Ground-state energy of soft matter on a line with the soft-core repulsion 1/(1 + (r/0.55)⁶)

Identical classical particles lie on a line at mean density 1, with the pair energy v(r) = 1/(1 + (r/0.55)⁶). They may coincide. Bound e₀, the infimum of the energy per particle e over all periodic configurations, with any cell and any number of particles in it.

Bounds are rounded outwards (lower ones down, upper ones up). Unless stated otherwise, gaps come from the printed bounds, and shares of the gap are rounded so that they add up.

Poisson summation gives, for any smooth and rapidly falling radial h,
e = [ĥ(0) − h(0)]/2 + ½ Σ n (v − h)(r) + ½ Σ m ĥ(k),
where n is the mean number of partners at distance r, m ≥ 0 is the Bragg intensity at |k| > 0 (1 for each reciprocal vector of a lattice), and transforms use exp(−2πik·x). The first term is Cohn and Kumar's bound if h ≤ v and ĥ ≥ 0. Numerically v̂(0) = 1.152, and v̂ dips to −0.11 at k = 1.25, so h = v isn't allowed. The evenly spaced crystal has its first Bragg shell at 1.000, and putting that at the dip would take (1.000/1.25) = 0.80 particles per site.

The best trial crystal from a wider scan, and four of its rivals, with each pair on a site costing v(0) = 1. Both v and e use the unrounded r, and e covers all shells, with the tail bounded.
crystal | per site | first three r (n) on other sites | v(r) | e, at most
evenly spaced | 1 | 1 (2), 2 (2), 3 (2) | 0.0269, 0.000432, 3.80×10⁻⁵ | 0.027414940
evenly spaced | 2 | 2 (4), 4 (4), 6 (4) | 0.000432, 6.76×10⁻⁶, 5.93×10⁻⁷ | 0.501
evenly spaced | 3 | 3 (6), 6 (6), 9 (6) | 3.80×10⁻⁵, 5.93×10⁻⁷, 5.2×10⁻⁸ | 1.001
evenly spaced | 4 | 4 (8), 8 (8), 12 (8) | 6.76×10⁻⁶, 1.06×10⁻⁷, 9.3×10⁻⁹ | 1.51
evenly spaced | 5 | 5 (10), 10 (10), 15 (10) | 1.77×10⁻⁶, 2.8×10⁻⁸, 2.4×10⁻⁹ | 2.01

A certificate of degree 3. With x = πr² and y = πk², the transform takes x, x², x³ times e⁻ˣ to 0.5 − y, 0.75 − 3y + y², 1.875 − 11.25y + 7.5y² − y³ times e⁻ʸ. So
h = (0.26006 + 0.080521x + 0.043996x² − 0.010451x³) e⁻ˣ has
ĥ = (0.313721875 − 0.09493525y − 0.0343865y² + 0.010451y³) e⁻ʸ.
Interval arithmetic proves h ≤ v and ĥ ≥ 0. It's nearly tight at r = 1 (v = 0.02694, h = 0.02693) and k = 1 (ĥ = 6.0×10⁻⁶). With ĥ(0) = 0.31372 it gives e₀ ≥ 0.02683.

Higher degrees, verified in the same way, with the best of five widths. Gaps are relative to the upper bound. The shells (uncertified) are the first with a weight over 0.001 in the relaxed optimum, the cheapest n, m ≥ 0 that obey Poisson's formula to that degree. No configuration need have them.
degree | x/πr² | r (n) | k (m) | lower bound | gap | seconds (for that width)
3 | 1 | 1.002 (2.02) | 1.002 (2.02) | 0.026839 | 2.1% | 0.04
7 | 0.5 | 1 (2), 1.996 (1.97), 2.822 (1) | 1 (2) | 0.0273998 | 0.055% | 0.07
15 | 0.5 | 1 (2), 2 (2), 3 (2) | 1 (2), 2 (2) | 0.02741214 | 0.010% | 0.1
27 | 0.5 | 1 (2), 2 (2), 3 (2) | 1 (2), 1.03 (0.0013) | 0.027414455 | 0.0018% | 0.4
41 | 0.5 | 1 (2), 2 (2), 3 (2) | 1 (2), 2 (2) | 0.027414563 | 0.0014% | 1.2
So 0.027414563 ≤ e₀ ≤ 0.027414940.

The gap, from unrounded values, shell by shell in the best trial state:
shell | n or m | share of gap
r = 1 | 2 | 4.0%
r = 2 | 2 | 4.0%
r = 3 | 2 | 3.9%
k = 1 | 2 | 5.6%
k = 2 | 2 | 5.2%
k = 3 | 2 | 4.3%
Farther shells supply 73.0%.

The last h also proves e₀ ≥ 0.1601336379ρ − 0.1327190749 at every density ρ.